Two strictly correlated electrons in a dot of 10 squares

In the continuous plane, the density ρ is constant on unit squares, listed with their lowest corners: A (0,0) 0.1, B (1,0) 0.1, C (2,0) 0.1, D (0,1) 0.1, E (1,1) 0.2, F (2,1) 0.2, G (0,2) 0.1, H (1,2) 0.2, J (2,2) 0.7, K (1,3) 0.2. Pairs at distance d repel with w = 1/d. V is the least mean repulsion of any plan, a joint distribution of the 2 positions with density ρ.

Bounds on V are rounded outwards (lower ones down, upper ones up). Gaps come from the printed numbers.

With ∫rρ = (3.7, 4.1) and ∫r²ρ ≈ 18.13, the mean d² of a pair is at most about 2(18.13 − 30.5/2) = 5.76, which would need a fixed centre of mass. As w is falling and convex in d², V ≥ 0.416.

A plan on cell centres becomes a continuous one, with the same distances, when all particles slide together across their cells. This one gives V ≤ 0.548:
probability | cells | d² | repulsion, rounded
0.1 | AJ | 8 | 0.3536
0.1 | BJ | 5 | 0.4472
0.1 | CH | 5 | 0.4472
0.1 | DJ | 5 | 0.4472
0.2 | EJ | 2 | 0.7071
0.1 | FH | 2 | 0.7071
0.1 | FK | 5 | 0.4472
0.1 | GJ | 4 | 0.5000
0.1 | JK | 2 | 0.7071

For a lower bound, take any plan and round each coordinate up or down at random, independently and without bias, to a mesh of spacing h. That adds a variance of h²/6 on average, so if w″ ≤ κ the repulsion rises by at most κh²/6 for each pair and axis, or κh²/3 in all. Lowering 1/d to (3c² − d²)/(2c³) for d < c makes κ = 2/c³. Whatever the plan, each cell's weight goes equally to its corners, giving node occupations m. So for any potential u on the nodes, the rounded plan costs at least the mesh bound, Σmu + min(repulsion − Σu), minimized over all their configurations. For h = 1 and c = 2.2, with an optimal u rounded:
y = 0, x = 0, 1, 2, 3: m = 0.025, 0.05, 0.05, 0.025; u = 0, 0.039, 0.056, 0.039
y = 1, x = 0, 1, 2, 3: m = 0.05, 0.125, 0.15, 0.075; u = 0.076, 0.17, 0.217, 0.15
y = 2, x = 0, 1, 2, 3: m = 0.05, 0.15, 0.325, 0.225; u = 0.103, 0.264, 0.348, 0.244
y = 3, x = 0, 1, 2, 3: m = 0.025, 0.125, 0.275, 0.175; u = 0.086, 0.217, 0.291, 0.197
y = 4, x = 1, 2: m = 0.05, 0.05; u = 0.113, 0.13
Rounded down, Σmu is 0.4432 and the minimum is −0.0142, with particles at (2, 2) and (2, 2).

Finer meshes, with upper bounds from sliding plans across cells of side h (the best of which stands for V in gap/V), give
h | nodes | c | mesh bound | κh²/3, rounded up | V ≥ | V ≤ | gap/V | time
1 | 18 | 2.2 | 0.429 | 0.063 | 0.366 | 0.548 | 38% | 0.01 s
1/2 | 55 | 2 | 0.457 | 0.021 | 0.436 | 0.491 | 12% | 0.02 s
1/3 | 112 | 1.9 | 0.4651 | 0.0108 | 0.4543 | 0.4811 | 5.6% | 0.04 s
1/4 | 189 | 1.9 | 0.4666 | 0.0061 | 0.4605 | 0.4780 | 3.7% | 0.07 s
1/6 | 403 | 1.8 | 0.4705 | 0.0032 | 0.4673 | 0.4755 | 1.7% | 0.2 s
1/8 | 697 | 1.8 | 0.4709 | 0.0018 | 0.4691 | 0.4746 | 1.2% | 0.5 s

Averages over the finest plan (uncertified):
one electron in | its partner's position | distance
A, around (0.5, 0.5) | (2.2, 2.4) | 2.6
B, around (1.5, 0.5) | (2.2, 2.7) | 2.3
C, around (2.5, 0.5) | (1.9, 2.6) | 2.2
D, around (0.5, 1.5) | (2.6, 2.4) | 2.3
E, around (1.5, 1.5) | (2.5, 3.0) | 1.9
F, around (2.5, 1.5) | (1.5, 3.1) | 2.0
G, around (0.5, 2.5) | (2.6, 2.2) | 2.2
H, around (1.5, 2.5) | (2.8, 1.5) | 2.0
J, around (2.5, 2.5) | (1.1, 1.5) | 2.2
K, around (1.5, 3.5) | (2.2, 1.7) | 2.0